Jaynes–Cummings–Hubbard model on the two-sublattice square lattice at filling 1

Each site of the infinite two-sublattice square lattice (A and B sites alternate as on a chessboard) holds any number of photons a, and one two-level atom with lowering operator σ, so that n = a†a + σ†σ counts excitations. An A site (1/2 of all) has 4 neighbours, and a B site has 4 neighbours.
H = −Σ_⟨ij⟩ K_ij + Σ u_i, with K_ij = a_i†a_j + h.c. and u = −8σ†σ − 16(a†σ + σ†a), to which B sites add (2/3)n.
Bound e, the lowest energy per site at mean density ⟨n⟩ = 1.

Bounds and percentage ranges are rounded outwards (lower ends down, upper ends up), and the tail's coefficients down. Gaps and other percentages come from the printed numbers.

Anderson's bound writes H as a sum of overlapping cluster Hamiltonians h, each at least its lowest level. A chemical potential handles the density: replacing u by v = u + 11.3n shifts e by 11.3. Each h conserves N = Σ n, so small N can be diagonalized (levels at or near the minimum are rounded down, to certified floors). For the tail of large N, h is bounded by a sum of one-site floors, since ±K_ij ≤ n_i + n_j, and a tangent to the lower polariton, −4 − √(16 + 256n), gives u ≥ −3249/196 − (256/49)n before the shift on B.
A bond, from A to B, has h = −K₁₂ + ¼v₁ + ¼v₂. For N = 0…7 the lowest levels are 0, −2.632, −4.7132, −4.7, −4.364, −3.83, −3.158, −2.382. For whole n the floor is 0.51887n − 4.1442 ≥ 0.51n − 4.1442 on A and 0.68554n − 4.1442 ≥ 0.51n − 4.1442 on B, so h ≥ 0.51N − 8.2884, which is at least −4.2084 from N = 8 on. So e ≥ −11.3 + 2 × (−4.7132) ≥ −20.727.

For the star of bonds around an A site, let h be 0.74u + 10.95n at the centre, plus the mean of 0.3u + 5.7n − 2.08K over its 4 neighbours. For N = 0…8 the lowest levels are 0, −4.289, −4.48, −4.619, −4.699, −4.7061, −4.14, −3.501, −2.808, and none is below −2.072 from there to N = 23. For whole n the floor is 5.0038n − 12.267 ≥ 0.54n − 12.267 on the centre and 0.56316n − 1.2433 ≥ 0.54n − 1.2433 on each of 4 tips, so h ≥ 0.54N − 17.2402, which is at least −4.2802 from N = 24 on.
For the star of bonds around a B site, let h be 0.7u + 10.37n at the centre, plus the mean of 0.26u + 5.12n − 1.92K over its 4 neighbours. For N = 0…8 the lowest levels are 0, −3.584, −3.75, −3.869, −3.938, −3.9408, −3.445, −2.885, −2.279, and none is below −1.636 from there to N = 26. For whole n the floor is 5.2595n − 11.604 ≥ 0.46n − 11.604 on the centre and 0.4604n − 1.0775 ≥ 0.46n − 1.0775 on each of 4 tips, so h ≥ 0.46N − 15.914, which is at least −3.494 from N = 27 on.
The stars add up to H with u replaced by u + 16.07n, so e ≥ −16.07 + 1/2 × (−4.7061) + 1/2 × (−3.9408) ≥ −20.394.

Trial states bound e from above. The best Gutzwiller product of one-site states that was found has n = 1 on A, and n = 1 on B. On-site energy −20.159 and hopping 0 give e ≤ −20.159. Products of clusters of 2 sites, holding 1/4 of the bonds, give −20.195. Those of 4 sites, holding 1/2 of the bonds, give −20.234. A pair gas starts from n = 1 everywhere, each site in its lowest state, with energy −20.159. Exciting a bond to the normalized first-order correction to its two sites costs Δ = 13.99, with matrix element τ = 1.015. Let ψ be the square root of a distribution that excites disjoint bonds with weight y² each, y = 0.07. As ψ ≥ 0 and no off-diagonal element of H is positive, other hops can be dropped, and a bond that is excited with probability w adds at most w(Δ − 2τ/y). The monomer–dimer recursion gives w ≥ 0.004738. With 2 bonds per site that adds at most −0.142, so e ≤ −20.301.

In the table, a cluster's bonds first have equal weights within a class, each with its share of its ends. Then each u, n and bond gets its own weight. The chemical potential is optimized for every entry. Sectors up to the listed N are certified one by one, on symmetric states, which hold the lowest level by Perron–Frobenius. An asterisk means that the tail's floor is reached, so a higher N could do better. Gaps from the reweighted bounds to −20.301 are relative to T = 0.275, the size of the retained hopping energy in the pair gas.
clusters | sites | N ≤ | states in the largest sector | e ≥ (equal) | e ≥ (reweighted) | gap | seconds
bonds | 2 | 18 | 72 | −20.727 | −20.727 | 155% | 0.1
pairs of adjacent bonds | 3, 3 | 19 | 742 | −20.571 | −20.539* | 87% | 2
4-rings | 4 | 16 | 3017 | −20.487 | −20.487 | 68% | 0.4
stars | 5, 5 | 25 | 27476 | −20.429 | −20.394* | 34% | 24

For the stars, leaving the weights of n, of u or of the bonds unoptimized gives −20.415, −20.428 or −20.394. With all weights free, also making equivalent sites agree on every P(n) up to n = 4 gives −20.391. Thus −20.391 ≤ e ≤ −20.301, and the Gutzwiller bound is too high by 51% to 85% of T.

With the hopping scaled by s, using reweighted 4-rings:
s | e ≥ | Gutzwiller e ≤
1/4 | −20.178 | −20.159
1/2 | −20.235 | −20.159
3/4 | −20.336 | −20.159
5/4 | −20.698 | −20.202
3/2 | −20.974 | −20.422
2 | −21.729 | −21.196
As e is concave in s, the true hopping energy at s = 1 is at least (−20.974 + 20.301)/0.5 = −1.346 and at most (−20.301 + 20.178)/0.75 = −0.164.